Weighted clusters for the spin-1 bilinear-biquadratic model on the pendant-spin hyperhoneycomb lattice, J = (−1, −1, −1), b = 1.5

Spins 1 sit on the infinite hyperhoneycomb lattice with one extra site hanging from every site. Its 3D cell has eight sites (A1 to A4, B1 to B4), and A2(0,1,0) is A2 shifted by (0,1,0) cells. Each cell's ten bonds form three symmetry classes:
class 1, J₁ = −1: A1–A3, A2–A4 (making dimers)
class 2, J₂ = −1: A1–A2, A1–A2(0,1,0), A3–A4(0,0,1), A3–A4(−1,0,1) (making chains)
class 3, J₃ = −1: A1–B1, A2–B3, A3–B4, A4–B2 (to the pendant sites, making dimers)
H = Σ J [Sᵢ·Sⱼ + b (Sᵢ·Sⱼ)²] counts each bond once, with b = 1.5 and ħ = 1. Bound the ground-state energy per site, e.

Bounds are rounded outwards (lower ones down, upper ones up), and a tiny safety margin can shift even round values. Unless stated otherwise, gaps and percentages come from the printed numbers.

Let c₁, c₂, c₃ be the means of ⟨S·S⟩ over each class and q₁, q₂, q₃ those of ⟨(S·S)²⟩ over each class. Then e = −0.25 c₁ − 0.5 c₂ − 0.5 c₃ − 0.375 q₁ − 0.75 q₂ − 0.75 q₃. One bond has S·S = −2, −1, 1 at total spin 0, 1, 2, with levels −4, −0.5, −2.5. Term by term, e ≥ −(5/4) × 4 = −5.0000.

Any state bounds e from above. These repeat a unit along the given cell vectors, perhaps with commuting or disjoint gates on top, so that interval arithmetic can evaluate them on the infinite lattice.
optimized unit | repeated by | e ≤
eight unentangled spins | (1,0,0) (0,1,0) (0,0,1) | −3.75 + 10⁻⁶
one 8-site cluster | (1,0,0) (0,1,0) (0,0,1) | −3.8420
one 10-site and one 6-site cluster joined by three 3-site gates | (1,1,0) (1,0,−1) (1,−1,0) | −3.8595

For Anderson's cluster bound, spread one cell's total couplings, −2 for c₁, −4 for c₂, −4 for c₃, −3 for q₁, −6 for q₂ and −6 for q₃, over the matching terms in a cluster, to make an operator W. Averaged over its symmetry copies, ⟨W⟩ = 8e in the ground state, so e ≥ λ/8 for its lowest eigenvalue λ. The weights can be tuned, and other terms added with weights that cancel over equivalent places, since neither changes that average. These are five of 24 clusters tried with tuned weights, each the best trade-off of bound and simplicity in its size range, except IV, picked as a weaker contrast:
I, A1 with its four neighbours: A1, A3, B1, A2, A2(0,1,0)
II, A1 with its four neighbours and one further site: A1, A3, B1, B4, A2, A2(0,1,0)
III, a class-2 bond with its six neighbours: A1, A2, B1, B3, A3, A4, A1(0,−1,0), A2(0,1,0)
IV, a class-1 bond with its six neighbours: A1, A3, B1, B4, A2, A2(0,1,0), A4(0,0,1), A4(−1,0,1)
V, a class-2 bond with its six neighbours and two further sites: A1, A2, B1, B3, A3, A4, A1(0,−1,0), A2(0,1,0), B2, B4

The table has certified lower bounds on e, with the number of free weights in brackets. The gap is from a row's best bound to the best trial state's energy, relative to 1.3595, that state's depth below the infinite-temperature energy −2.5.
cluster | sites | bonds by class | equal weights | tuned weights | added pair terms | added four-site terms | gap | seconds
I | 5 | 1+2+1 | −4.0520 | none free | none free | none free | 14% | <0.1
II | 6 | 1+2+2 | −4.1027 | −4.0472 (2) | −4.0450 (4) | none free | 14% | 0.2
III | 8 | 2+3+2 | −4.0289 | −3.9896 (2) | −3.9808 (6) | −3.9806 (12) | 8.9% | 2
IV | 8 | 1+4+2 | −4.0020 | none free | none free | none free | 10% | <0.1
V | 10 | 2+3+4 | −4.0475 | −3.9635 (4) | −3.9466 (12) | not run | 6.4% | 26
On V, tuned weights close 45% of the gap from −4.0475 and added pair terms 9.0%.

Number the sites of III from 1 to 8. Each row's terms share its weight evenly.
for | terms | equal weight | mean in a ground state of that W | tuned weight
c₁ | 1–5, 2–6 | −2 | −0.377 | −2
c₂ | 1–2 | −4/3 | −0.112 | −4.3
c₂ | 1–8, 2–7 | −8/3 | −0.487 | 0.3
c₃ | 1–3, 2–4 | −4 | −0.843 | −4
q₁ | 1–5, 2–6 | −3 | 2.362 | −3
q₂ | 1–2 | −2 | 1.898 | −5.2
q₂ | 1–8, 2–7 | −4 | 2.469 | −0.8
q₃ | 1–3, 2–4 | −6 | 2.841 | −6
Equal weights let q₂ be 1.898 on 1–2 but 2.469 on the equivalent 1–8. Tuning gives these two terms the weights −5.2 and −0.40, and both means become 2.225 in a mixture of the tuned W's lowest states. For total Sᶻ = 0, 1, 2, 3, 4, W's lowest levels are −31.9167, −31.7519, −31.7519, −31.1818, −31.1818, and no other sector goes below the least of them. With these rounded weights, interval Cholesky factorization proves W ≥ −31.9168, so e ≥ −3.9896.

That optimum still tells apart operators that the lattice makes equivalent. Added terms equalize the sets (a), (b) and (c) in turn, each the best of up to four tried, using three of the four further free weights.
set | added terms | mean just before its turn | weight
(a) | (S·S)² on 1–6, 2–5 | 2.063 | −1.7
(a) | (S·S)² on 5–8, 6–7 | 2.471 | 1.7
(b) | (S·S)² on 1–4, 2–3 | 2.118 | −0.5
(b) | (S·S)² on 3–8, 4–7 | 2.178 | 0.5
(c) | S·S on 1–6, 2–5 | −0.153 | −1.3
(c) | S·S on 5–8, 6–7 | −0.130 | 1.3
The eight earlier weights are now −2, −0.4, −3.6, −4, −3, −1.5, −4.5, −6. With this rounding, W ≥ −31.8495, so e ≥ −3.9812, a gain of 0.0084. With unrounded weights, the three steps bring 58%, 14% and 28% of the gain. The table's −3.9808 comes from a separate certificate, with all six free weights tuned to seven decimals.

The best lower bound is the table's entry for V with added pair terms, whose certificate isn't printed. So −3.9466 ≤ e ≤ −3.8595, which is 0.1095 to 0.1966 below the unentangled state's −3.75.
uncertified mean | optimum of cluster V | best trial state | difference × coefficient in e
c₁ | −0.2424 | −0.2136 | −0.0072
c₂ | −0.2627 | −0.1870 | −0.0379
c₃ | −0.6564 | −0.5512 | −0.0526
q₁ | 2.1796 | 2.1254 | 0.0203
q₂ | 2.2150 | 2.1067 | 0.0812
q₃ | 2.6509 | 2.5400 | 0.0832
The last column adds up to 0.0870, which differs from cluster V's gap of 0.0871 owing to rounding.

Retuning cluster III, without added terms, at other values of b gives these bounds, beside some of its uncertified means:
b | e ≥ | q₁ | q₂ | q₃
0 | −1.2501 | 1.00 | 1.00 | 1.00
0.5 | −1.8751 | 1.00 | 1.00 | 1.00
1 | −2.5001 | 1.79 | 1.79 | 1.79
2 | −5.5395 | 2.17 | 2.17 | 3.01
2.5 | −7.1139 | 2.14 | 2.13 | 3.12
3.5 | −10.2965 | 2.12 | 2.10 | 3.23
Used as a trial state at another b, the original ground state has energy e + (−0.25 q₁ − 0.5 q₂ − 0.5 q₃)(b − 1.5), which can't be below that row's bound. Since e ≤ −3.8595, b = 3.5 gives 0.25 q₁ + 0.5 q₂ + 0.5 q₃ ≤ (−10.2965 + 3.8595)/(−2) ≤ 3.219 and b = 1 gives 0.25 q₁ + 0.5 q₂ + 0.5 q₃ ≥ (−2.5001 + 3.8595)/0.5 ≥ 2.718.